The best order of 8 unequal parallel dipoles in a linear harmonic trap

8 classical particles move on the x axis: 3 of kind A (moment q = 1, trap energy 1.5x²), 3 of kind B (moment q = 3, trap energy 2x²), 1 of kind C (moment q = 4, trap energy x²) and 1 of kind D (moment q = 4, trap energy 1.5x²). A pair at distance r adds qq′/r³. Find the order in the ground state, and enclose its energy E₀.

Bounds, including the cost of other orders, are rounded outwards (lower ones down, upper ones up), and the closest rival's energy down and its slack up. Percentages come from the printed bounds.

Clusters first. Write each trap energy as kx²/2. The k total 26, so Lagrange's identity bounds the trap energy below by Σ_pairs kk′r²/52, and each pair can be minimized alone.
pair | number | energy | best r | minimum
AA | 3 | (9/52)r² + 1/r³ | 1.54 | 0.6843
AB | 9 | (3/13)r² + 3/r³ | 1.811 | 1.2619
AC | 3 | (3/26)r² + 4/r³ | 2.204 | 0.9341
AD | 3 | (9/52)r² + 4/r³ | 2.032 | 1.1914
BB | 3 | (4/13)r² + 9/r³ | 2.13 | 2.3273
BC | 3 | (2/13)r² + 12/r³ | 2.592 | 1.7227
BD | 3 | (3/13)r² + 12/r³ | 2.39 | 2.1972
CD | 1 | (3/26)r² + 16/r³ | 2.908 | 1.6264
So E₀ ≥ 40.15. The sum of a triple's three such pair energies has the minimum (certified as below) AAA 2.711 (×1), AAB 4.071 (×9), AAC 3.047 (×3), AAD 3.758 (×3), BAB 5.895 (×9), BAC 4.464 (×9), BAD 5.443 (×9), CAD 4.139 (×3), BBB 9.219 (×1), BBC 7.041 (×3), BBD 8.508 (×3), CBD 6.520 (×3). Each pair lies in 6 triples, and dividing the total by 6 gives E₀ ≥ 48.30. The 70 clusters of 4, divided by 15, give 56.88. The 56 clusters of 5, divided by 20, give 65.28.

In a fixed order each pair energy is convex in x′ − x, so it lies above its tangent at trial positions, a constant force 3qq′/r⁴. The particles then decouple. With G the net force on one from the others, minimizing kx²/2 − Gx gives E ≥ E_trial − Σ (kx − G)²/(2k) for that whole order. Take CBABAABD at −3.749, −2.228, −1.309, −0.447, 0.391, 1.05, 1.94, 3.347. For each later particle, a row gives the distance, the pair energy and the force on that particle.
C₁ | 1.521, 3.41031, 6.7264 | 2.44, 0.27535, 0.3385 | 3.302, 0.33331, 0.3028 | 4.14, 0.05637, 0.0408 | 4.799, 0.03619, 0.0226 | 5.689, 0.06517, 0.0344 | 7.096, 0.04478, 0.0189
B₂ | 0.919, 3.86522, 12.6177 | 1.781, 1.59313, 2.6835 | 2.619, 0.167, 0.1913 | 3.278, 0.08517, 0.0779 | 4.168, 0.1243, 0.0895 | 5.575, 0.06925, 0.0373
A₃ | 0.862, 4.68381, 16.301 | 1.7, 0.20354, 0.3592 | 2.359, 0.07618, 0.0969 | 3.249, 0.08747, 0.0808 | 4.656, 0.03963, 0.0255
B₄ | 0.838, 5.09788, 18.2501 | 1.497, 0.89424, 1.7921 | 2.387, 0.66174, 0.8317 | 3.794, 0.21973, 0.1737
A₅ | 0.659, 3.49417, 15.9067 | 1.549, 0.80717, 1.5633 | 2.956, 0.15486, 0.1572
A₆ | 0.89, 4.25551, 14.3444 | 2.297, 0.33005, 0.4311
B₇ | 1.407, 4.30823, 9.186
particle | G | kx | slack
C₁ | −7.4844 | −7.498 | 4.6×10⁻⁵
B₂ | −8.9708 | −8.912 | 0.00043
A₃ | −3.9072 | −3.927 | 6.5×10⁻⁵
B₄ | −1.7603 | −1.788 | 9.6×10⁻⁵
A₅ | 1.2142 | 1.173 | 0.00028
A₆ | 3.1207 | 3.15 | 0.00014
B₇ | 7.7581 | 7.76 | 4.5×10⁻⁷
D₈ | 10.0297 | 10.041 | 2.1×10⁻⁵
The rows' pair energies sum to 4.22148 + 5.90407 + 5.09063 + 6.87359 + 4.4562 + 4.58556 + 4.30823, and the trap adds 53.16669. The minimum for CBABAABD is therefore in [88.6053, 88.6065].

trial for CBABAABD | lower | upper | gap/E₀
equal spacing 1 from −3.6, matched to the equilibrium | −586 | 105 | 780%
equilibrium rounded to 0.1 | 43 | 90 | 53%
equilibrium rounded to 0.01 | 88.576 | 88.608 | 0.036%
equilibrium rounded to 0.001 | 88.6053 | 88.6065 | 0.0014%
Measured from the final upper bound, the cluster bounds leave 55%, 45%, 36% and 26%.

The closest rival, CBBAAABD, taken at −3.796, −2.274, −1.113, −0.264, 0.381, 1.035, 1.923, 3.33, has the unbalanced forces −0.002, 0.013, 0.045, −0.109, 0.068, −0.039, 0.02, 0.007, so it can't go below its energy less its slack, 88.6470 − 0.0034 = 88.6436. Certifying all 560 orders (up to reflection) at their equilibria, in interval arithmetic, took 1.4 s. The table has the lowest 14 and the highest two.
rank | order | spacings | E, at least
1 | CBABAABD | 1.52, 0.92, 0.86, 0.84, 0.66, 0.89, 1.41 | 88.60642
2 | CBBAAABD | 1.52, 1.16, 0.85, 0.65, 0.65, 0.89, 1.41 | 88.6470
3 | CBAABABD | 1.52, 0.91, 0.66, 0.84, 0.85, 0.90, 1.41 | 88.6959
4 | CBAAABBD | 1.52, 0.91, 0.66, 0.65, 0.84, 1.14, 1.41 | 88.955
5 | CBBAABAD | 1.52, 1.16, 0.85, 0.65, 0.85, 0.91, 1.13 | 89.345
6 | CBABABAD | 1.52, 0.92, 0.86, 0.85, 0.86, 0.91, 1.13 | 89.433
7 | CABABABD | 1.23, 0.93, 0.87, 0.85, 0.85, 0.90, 1.41 | 89.84
8 | CABAABBD | 1.23, 0.93, 0.86, 0.65, 0.84, 1.13, 1.41 | 89.97
9 | CBBABAAD | 1.52, 1.16, 0.86, 0.85, 0.85, 0.70, 1.12 | 90.00
10 | CBAABBAD | 1.52, 0.91, 0.66, 0.84, 1.09, 0.91, 1.13 | 90.10
11 | CABBAABD | 1.23, 0.93, 1.10, 0.84, 0.66, 0.89, 1.40 | 90.32
12 | CBABBAAD | 1.52, 0.92, 0.86, 1.07, 0.85, 0.70, 1.12 | 90.69
13 | CAABABBD | 1.21, 0.72, 0.86, 0.85, 0.85, 1.13, 1.41 | 90.83
14 | CBBBAAAD | 1.52, 1.16, 1.09, 0.84, 0.66, 0.70, 1.12 | 90.90
559 | AABCDBBA | 0.76, 0.86, 1.11, 1.18, 1.11, 1.10, 0.97 | 125.54
560 | AABDCBBA | 0.76, 0.86, 1.11, 1.18, 1.11, 1.09, 0.97 | 125.76
The first equilibrium's energy is at most 88.60643. So 88.60642 ≤ E₀ ≤ 88.60643, and the ground state is CBABAABD. Any inequivalent order costs at least 0.040 more, about 0.045% of E₀.